Four estimates tested against bounds for atoms coupled to cavities on a graph of seven sites and ten bonds

The bonds ⟨ij⟩ are 1–2, 1–3, 2–4, 2–5, 3–5, 3–6, 4–5, 4–7, 5–6, 6–7. N bosonic excitations hop by −Σ t(bᵢ†bⱼ + bⱼ†bᵢ). On sites 1 and 7 a two-level atom holds at most one, at energy δ, and elsewhere a cavity holds any number, at energy 0. On which side of the lowest eigenvalue E₀ do the usual estimates from three moments of a state φ fall?
  (a) N = 2; t = 1; δ = −2; φ is built from a configuration of lowest energy
  (b) N = 2; t = 2; δ = 1; φ is built from a configuration of lowest energy

Bounds are rounded outwards (lower ones down, upper ones up), while estimates and Ritz values are rounded to the nearest. Percentages come from the rounded numbers as printed.

(a) Use the symmetric wavefunction ψ of the N positions, labelled by the sites' occupations. A hop from a site with n bosons then carries a factor n. No off-diagonal element is positive, so by Perron–Frobenius some ground state is nonnegative and has every symmetry. Up to the site permutations (2 3)(4 6) and (1 7)(2 4)(3 6), the amplitudes (with their weights) are ψ₁ on 1100000 (8), ψ₂ on 1001000 (8), ψ₃ on 1000100 (4), ψ₄ on 1000001 (2), ψ₅ on 0200000 (4), ψ₆ on 0110000 (4), ψ₇ on 0101000 (4), ψ₈ on 0100100 (8), ψ₉ on 0100010 (4), ψ₁₀ on 0000200 (1). The weight w counts the configurations that share an amplitude, times N!/Π nᵢ!. H is symmetric for the squared norm Σ wψ², and ⟨H⟩ = Σ wψ(Hψ)/Σ wψ². On the amplitudes, H acts as
  (Hψ)₁ = −2ψ₁ − ψ₂ − ψ₃ − ψ₅ − ψ₆
  (Hψ)₂ = −ψ₁ − 2ψ₂ − ψ₃ − ψ₄ − ψ₇ − ψ₉
  (Hψ)₃ = −2ψ₁ − 2ψ₂ − 2ψ₃ − 2ψ₈
  (Hψ)₄ = −4ψ₂ − 4ψ₄
  (Hψ)₅ = −2ψ₁ − 2ψ₇ − 2ψ₈
  (Hψ)₆ = −2ψ₁ − 2ψ₈ − 2ψ₉
  (Hψ)₇ = −2ψ₂ − 2ψ₅ − 2ψ₈
  (Hψ)₈ = −ψ₃ − ψ₅ − ψ₆ − ψ₇ − ψ₈ − ψ₉ − ψ₁₀
  (Hψ)₉ = −2ψ₂ − 2ψ₆ − 2ψ₈
  (Hψ)₁₀ = −8ψ₈

φ = (0, 0, 0, 1, 0, 0, 0, 0, 0, 0) has Hφ = (0, −1, 0, −4, 0, 0, 0, 0, 0, 0) and H²φ = (1, 6, 2, 20, 0, 0, 2, 0, 2, 0). Its means of H, H² and H³ are −8/2, 40/2, −208/2, so its energy is η = −4, with variance σ² = 4 and third central moment κ = 8. In the span of φ and Hφ, the Ritz values are η + y ± √(y² + σ²) with y = κ/(2σ²), here −3 ± √(1 + 4) ≈ −5.236, −0.764, and φ's squared overlap with the lower state is p = [1 + y/√(y² + σ²)]/2 ≈ 0.724.

For any positive ψ, the lowest level is a weighted average of the entry-by-entry ratios Hψ/ψ, as the overlap of ψ with that nonnegative ground state shows. So the least ratio is a lower bound (Barta), while ⟨H⟩ is an upper bound. ψ = (24, 33, 36, 48, 23, 23, 25, 29, 25, 35) gives Hψ = (−163, −224, −244, −324, −156, −156, −170, −196, −170, −232), with ratios of about −6.79, −6.79, −6.78, −6.75, −6.78, −6.78, −6.8, −6.76, −6.8, −6.63. The least gives E₀ ≥ −34/5 = −6.8, and ⟨H⟩ = (−31296 − 59136 − 35136 − 31104 − 14352 − 14352 − 17000 − 45472 − 17000 − 8120)/(4608 + 8712 + 5184 + 4608 + 2116 + 2116 + 2500 + 6728 + 2500 + 1225) ≤ −6.7739.

Hence −6.8 ≤ E₀ ≤ −6.7739, a gap of 0.94% of the trial energy's depth below the best unsymmetrized configuration (at −4). Numerically (uncertified) E₀ ≈ −6.7741, so the lower bound has over 99% of the slack.

Set against that enclosure, the estimates from φ (with the Ritz values and p unrounded) are
  Weinstein, η − σ: −6.000, above E₀
  Temple, η − σ²/(β − η) with the upper Ritz value for β: −5.236, above E₀
  Davidson, which multiplies the lower Ritz value's gain on η by 2 − p: −5.578, above E₀
  connected moments, η − σ⁴/κ: −6.000, above E₀
Temple's formula has returned the lower Ritz value, an upper bound: it needs a β that is at most the second level. Weinstein's interval η ± σ always holds some level, but here not the lowest.

(b) Now
  (Hψ)₁ = ψ₁ − 2ψ₂ − 2ψ₃ − 2ψ₅ − 2ψ₆
  (Hψ)₂ = −2ψ₁ + ψ₂ − 2ψ₃ − 2ψ₄ − 2ψ₇ − 2ψ₉
  (Hψ)₃ = −4ψ₁ − 4ψ₂ + ψ₃ − 4ψ₈
  (Hψ)₄ = −8ψ₂ + 2ψ₄
  (Hψ)₅ = −4ψ₁ − 4ψ₇ − 4ψ₈
  (Hψ)₆ = −4ψ₁ − 4ψ₈ − 4ψ₉
  (Hψ)₇ = −4ψ₂ − 4ψ₅ − 4ψ₈
  (Hψ)₈ = −2ψ₃ − 2ψ₅ − 2ψ₆ − 2ψ₇ − 2ψ₈ − 2ψ₉ − 2ψ₁₀
  (Hψ)₉ = −4ψ₂ − 4ψ₆ − 4ψ₈
  (Hψ)₁₀ = −16ψ₈

φ = (0, 0, 0, 0, 1, 0, 0, 0, 0, 0) has Hφ = (−2, 0, 0, 0, 0, 0, −4, −2, 0, 0) and H²φ = (−2, 12, 16, 0, 32, 16, 8, 12, 8, 32). Its means of H, H² and H³ are 0/4, 128/4, −288/4, so η = 0, with σ² = 32 and κ = −72. The Ritz values are −9/8 ± √(81/64 + 32) ≈ −6.893, 4.643, and p ≈ 0.402.

ψ = (10, 11, 15, 7, 19, 19, 19, 26, 19, 36) gives Hψ = (−118, −129, −173, −74, −220, −220, −224, −306, −224, −416), with ratios of about −11.8, −11.73, −11.53, −10.57, −11.58, −11.58, −11.79, −11.77, −11.79, −11.56. The least gives E₀ ≥ −59/5 = −11.8, and ⟨H⟩ = (−9440 − 11352 − 10380 − 1036 − 16720 − 16720 − 17024 − 63648 − 17024 − 14976)/(800 + 968 + 900 + 98 + 1444 + 1444 + 1444 + 5408 + 1444 + 1296) ≤ −11.6961.

Hence −11.8 ≤ E₀ ≤ −11.6961, a gap of 0.89% of the trial energy's depth below the best unsymmetrized configuration (at 0). Numerically E₀ ≈ −11.6974, so the lower bound has 99% of the slack.

Set against that enclosure, the estimates from φ (with the Ritz values and p unrounded) are
  Weinstein: −5.657, above E₀
  Temple: −6.893, above E₀
  Davidson: −11.011, above E₀
  connected moments: 14.222, above E₀